Elementary eigenfunctions of FB¹³⁺ at E = −2

An electron in ℝ³ has H = −½Δ − 9/r_A − 5/r_B in atomic units, with A and B fixed R apart. In ξ = (r_A+r_B)/R and η = (r_B−r_A)/R, some eigenfunctions are an exponential times a polynomial. At which distances does that happen for axial angular momentum 0 and energy −2? Which levels are these, and what bounds follow at other R?

Bounds are rounded outwards (lower ones down, upper ones up). Slacks come from the printed bounds.

Put p = R and ψ = f(ξ)g(η). Then 2r_Ar_B(H + 2) acts on fg as X + Y, where
X = −(ξ²−1)∂² − 2ξ∂ + p²(ξ²−1) − 14pξ and Y = −(1−η²)∂² + 2η∂ + p²(1−η²) − 4pη,
the last coefficients being R times the charges' sum 14 and difference 4. A solution needs Xf = αf and Yg = −αg. With s = ξ − 1, X acts as follows on the powers of s that multiply e^(−ps):
1 → −12p − 12ps,
s → −2 + (−8p − 2)s − 10ps²,
s² → −8s + (−4p − 6)s² − 8ps³,
s³ → −18s² − 12s³ − 6ps⁴,
s⁴ → −32s³ + (4p − 20)s⁴ − 4ps⁵,
s⁵ → −50s⁴ + (8p − 30)s⁵ − 2ps⁶,
s⁶ → −72s⁵ + (12p − 42)s⁶.
So it keeps polynomials of degree 6. In w = −η − 1, −Y has the same form, and keeps those of degree 1:
1 → −2p − 2pw,
w → −2 + (2p − 2)w.

The leading minors of α minus the first tridiagonal matrix begin
α + 12p,
α² + 20pα + 2α + 96p²,
α³ + 24pα² + 8α² + 176p²α + 48pα + 12α + 384p³ − 384p²,
α⁴ + 24pα³ + 20α³ + 176p²α² + 192pα² + 108α² + 384p³α − 1152p²α + 288pα + 144α − 9216p³ − 4608p².
The leading minors of α minus the second tridiagonal matrix are
α + 2p,
α² + 2α − 4p².
Eliminating α, the two determinants share a root, for p ≠ 0, exactly when 49p¹⁰ − 11628p⁸ + 736056p⁶ − 6733152p⁴ + 13998096p² − 3810240 = 0. That has 5 positive roots. The zeros of f on ξ > 1 and of g on |η| < 1 then say which level it is, by Sturm's theorem, and it is named after its united-atom limit.

p ≈ 0.5654, R₀ in [0.56535, 0.56536], α ≈ −2.51: f ≈ (ξ+0.73)(ξ−1.53)(ξ−3.23)(ξ−5.88)(ξ−9.68)(ξ−15.33)e^(−pξ) has 5 nodes and g ≈ (η−0.45)e^(pη) has one node, so this is 7pσ.
p ≈ 1.588, R₀ in [1.5884, 1.5885], α ≈ 2.33: f ≈ (ξ+0.85)(ξ−1.12)(ξ−1.61)(ξ−2.49)(ξ−3.80)(ξ−5.79)e^(−pξ) has 5 nodes and g ≈ (η+1.36)e^(pη) has no node, so this is 6sσ.
p ≈ 2.764, R₀ in [2.7638, 2.7639], α ≈ −6.62: f ≈ (ξ+0.94)(ξ+0.64)(ξ−1.09)(ξ−1.47)(ξ−2.16)(ξ−3.26)e^(−pξ) has 4 nodes and g ≈ (η−0.84)e^(pη) has one node, so this is 6pσ.
p ≈ 9.894, R₀ in [9.8941, 9.8942], α ≈ 18.81: f ≈ (ξ+0.98)(ξ+0.86)(ξ−1.02)(ξ−1.10)(ξ−1.26)(ξ−1.53)e^(−pξ) has 4 nodes and g ≈ (η+1.05)e^(pη) has no node, so this is 5sσ.
p ≈ 11.35, R₀ in [11.354, 11.355], α ≈ −23.73: f ≈ (ξ+0.98)(ξ+0.91)(ξ+0.76)(ξ−1.02)(ξ−1.12)(ξ−1.32)e^(−pξ) has 3 nodes and g ≈ (η−0.96)e^(pη) has one node, so this is 5pσ.

By the virial theorem the product RE falls along a level as R grows. So (−2)R₀/R is a lower bound at every R < R₀, and an upper bound at every R > R₀. Here it is beside enclosures from long Laguerre and Legendre series with proved tails, the slack being its distance from their nearer end:
level | R | bound | enclosure | slack/(−E)
7pσ | 0.55 | E ≥ −2.056 | [−2.006, −2.005] | 2.5%
7pσ | 0.6 | E ≤ −1.884 | [−1.988, −1.987] | 5.2%
6sσ | 1.5 | E ≥ −2.118 | [−2.018, −2.017] | 5.0%
6sσ | 1.7 | E ≤ −1.868 | [−1.979, −1.978] | 5.6%
6pσ | 2.5 | E ≥ −2.212 | [−2.048, −2.047] | 8.0%
6pσ | 3 | E ≤ −1.842 | [−1.963, −1.962] | 6.1%
5sσ | 9 | E ≥ −2.199 | [−2.029, −2.028] | 8.4%
5sσ | 10 | E ≤ −1.978 | [−1.997, −1.996] | 0.90%
5pσ | 11 | E ≥ −2.065 | [−2.011, −2.010] | 2.7%
5pσ | 12 | E ≤ −1.892 | [−1.983, −1.982] | 4.5%